Bounds on the charge dispersion of a superconducting island with Josephson energy 4 cos φ + 3 cos 2φ − 8 cos 3φ

A superconducting island has H = 4(n − g)² + V in units of its charging energy e²/2C, with V = 4 cos φ + 3 cos 2φ − 8 cos 3φ. The phase φ has period 2π, and n = −i d/dφ counts Cooper pairs, with no cut-off. The offset charge is g. V has local minima of −11.5 at φ ≈ ±2.07; a local minimum of −1.00 at φ = 0; a local maximum of 7.00 at φ = π; local maxima of 9.05 at φ ≈ ±0.920. Bound the charge dispersion, Δ, which is the ground energy at g = ½ minus that at g = 0.

Bounds, including derived ones, are rounded outwards (lower ones down, upper ones up). The relative width of Δ's interval comes from the printed numbers.

Gauging g away makes ψ periodic at g = 0 and antiperiodic at g = ½. Let E₀ be the lowest periodic level, and E₊ and E₋ the lowest even and odd antiperiodic ones, so that Δ = min(E₊, E₋) − E₀. In z = cos φ, V = −32z³ + 6z² + 28z − 3. Each of these states has the sign of a known function G, so μₜ = ∫zᵗ Gψ dφ are moments of a positive measure (Handy and Bessis). Write (H − E)Gh = GR, with primes for d/dz. Then ∫GRψ = 0 for h = zᵗ is their recursion, and their Hankel minors are nonnegative.
For E₀, with G = 1 and μ₀ = 1:
  R = (4z² − 4)h″ + 4zh′ + (−32z³ + 6z² + 28z − 3 − E)h
  −32μₜ₊₃ + 6μₜ₊₂ + 28μₜ₊₁ + [(4t² − 3) − E]μₜ − 4t(t − 1)μₜ₋₂ = 0
  μ₃ = (−3 − E + 28μ₁ + 6μ₂)/32
  μ₄ = (−9 − 3E + 100μ₁ − 16Eμ₁ + 466μ₂)/512
  μ₅ = (−2747 − 233E + 6572μ₁ − 48Eμ₁ + 6070μ₂ − 256Eμ₂)/8192
  μ₂μ₄ − μ₃² = (−9 − 6E − E² + 168μ₁ + 56Eμ₁ + 18μ₂ + 6Eμ₂ − 784μ₁² − 136μ₁μ₂ − 32Eμ₁μ₂ + 896μ₂²)/1024 ≥ 0
For E₊, with G = cos(φ/2) and μ₀ = 1:
  R = (4z² − 4)h″ + (8z − 4)h′ + (−32z³ + 6z² + 28z − 2 − E)h
  −32μₜ₊₃ + 6μₜ₊₂ + 28μₜ₊₁ + [2(2t² + 2t − 1) − E]μₜ − 4tμₜ₋₁ − 4t(t − 1)μₜ₋₂ = 0
  μ₃ = (−2 − E + 28μ₁ + 6μ₂)/32
  μ₄ = (−70 − 3E + 180μ₁ − 16Eμ₁ + 466μ₂)/512
  μ₅ = (−2706 − 233E + 4764μ₁ − 48Eμ₁ + 8374μ₂ − 256Eμ₂)/8192
  μ₂μ₄ − μ₃² = (−4 − 4E − E² + 112μ₁ + 56Eμ₁ − 116μ₂ + 6Eμ₂ − 784μ₁² + 24μ₁μ₂ − 32Eμ₁μ₂ + 896μ₂²)/1024 ≥ 0
For E₋, with G = sin(φ/2) and μ₀ = 1:
  R = (4z² − 4)h″ + (8z + 4)h′ + (−32z³ + 6z² + 28z − 2 − E)h
  −32μₜ₊₃ + 6μₜ₊₂ + 28μₜ₊₁ + [2(2t² + 2t − 1) − E]μₜ + 4tμₜ₋₁ − 4t(t − 1)μₜ₋₂ = 0
  μ₃ = (−2 − E + 28μ₁ + 6μ₂)/32
  μ₄ = (58 − 3E + 180μ₁ − 16Eμ₁ + 466μ₂)/512
  μ₅ = (−2322 − 233E + 8860μ₁ − 48Eμ₁ + 8374μ₂ − 256Eμ₂)/8192
  μ₂μ₄ − μ₃² = (−4 − 4E − E² + 112μ₁ + 56Eμ₁ + 140μ₂ + 6Eμ₂ − 784μ₁² + 24μ₁μ₂ − 32Eμ₁μ₂ + 896μ₂²)/1024 ≥ 0

An h with R > 0 contradicts this, and so excludes E. For G = 1 and E = −3.7,
  h = −z⁵ − 2z⁴ + 8z³ − z² − 9.2z + 8.3
  h′ = −5z⁴ − 8z³ + 24z² − 2z − 9.2
  h″ = −20z³ − 24z² + 48z − 2
  R = 32z⁸ + 58z⁷ − 296z⁶ − 76.7z⁵ + 383z⁴ + 24.8z³ − 128.5z² − 2.84z + 13.81
R is positive for −1 < z < 1, with minimum 0.77 at z ≈ 0.476. As h > 0 too, the local energy E + R/h exceeds E, and E₀ > −3.7 (Barta).
For G = 1 and E = −1.4,
  h = z⁵ + 2z⁴ − 7z³ + z² + 8.3z − 6.5
  h′ = 5z⁴ + 8z³ − 21z² + 2z + 8.3
  h″ = 20z³ + 24z² − 42z + 2
  R = −32z⁸ − 58z⁷ + 264z⁶ + 80.4z⁵ − 330.8z⁴ − 35z³ + 111.8z² + 5.92z + 2.4
R is positive for −1 < z < 1, with minimum 0.66 at z ≈ −0.839. Here h < 0, so the local energy E + R/h is below E, and E₀ < −1.4.
For G = sin(φ/2) and E = −3,
  h = −z⁵ − 0.3z⁴ + 4z³ − z² − 2.7z + 4.334
  h′ = −5z⁴ − 1.2z³ + 12z² − 2z − 2.7
  h″ = −20z³ − 3.6z² + 24z − 2
  R = 32z⁸ + 3.6z⁷ − 157.8z⁶ − 73.4z⁵ + 148.1z⁴ + 88.312z³ − 12.196z² − 6.948z + 1.534
R is positive for −1 < z < 1, with minimum 0.057 at z ≈ −0.535. Also h > 0, so E₋ > −3.
For G = sin(φ/2) and E = −2.1,
  h = z⁵ + z⁴ − 2z³ + 1.05z² + 2.25z − 2.57
  h′ = 5z⁴ + 4z³ − 6z² + 2.1z + 2.25
  h″ = 20z³ + 12z² − 12z + 2.1
  R = −32z⁸ − 26z⁷ + 98z⁶ + 102.5z⁵ − 21.6z⁴ − 35.06z³ + 0.885z² + 2.665z + 0.343
R is positive for −1 < z < 1, with minimum 0.049 at z ≈ −0.826. Here h changes sign at z ≈ 0.882. Kept only where h < 0, so that hR < 0, the test function is a trial state of energy below E, so E₋ < −2.1.
Together these prove only E₋ − E₀ < 1.6. The table has the best bounds found as more moments are used, each with an exactly checked h. Diagonalization guides the search for E.

moments up to | E₀ | E₊ | E₋ | Δ | seconds
z⁴ | [−10.6, 8.1] | [−6.8, 9.9] | [−10.6, 8.6] | ≤ 19.2 | 0.09
z⁶ | [−4.3, 1.2] | [−3.2, 3.6] | [−3.8, −1.0] | ≤ 3.3 | 0.09
z⁸ | [−3.4, −1.7] | [−1.1, −0.02] | [−2.87, −2.21] | ≤ 1.19 | 0.1
z¹⁰ | [−2.68, −2.55] | [−0.455, −0.420] | [−2.525, −2.446] | [0.025, 0.234] | 0.1
z¹² | [−2.6149, −2.6117] | [−0.4409, −0.4342] | [−2.4897, −2.4879] | [0.122, 0.127] | 0.1
z¹⁶ | [−2.613286, −2.613269] | [−0.4378413, −0.4378388] | [−2.4888186, −2.4888105] | [0.1244504, 0.1244755] | 0.2

The last interval for Δ has a width of 2.0×10⁻⁴ times its midpoint. At g = ½ the ground state is odd about φ = 0 in this gauge, and the first excitation energy lies in [2.0509692, 2.0509798].

The same method gives Δ as the capacitance is scaled, with V and the unit of energy kept.

factor | Δ
0.5 | [0.69836, 0.69860]
1 | [0.1244504, 0.1244755]
2 | [0.00929142, 0.00929187]
3 | [0.00111393, 0.00111429]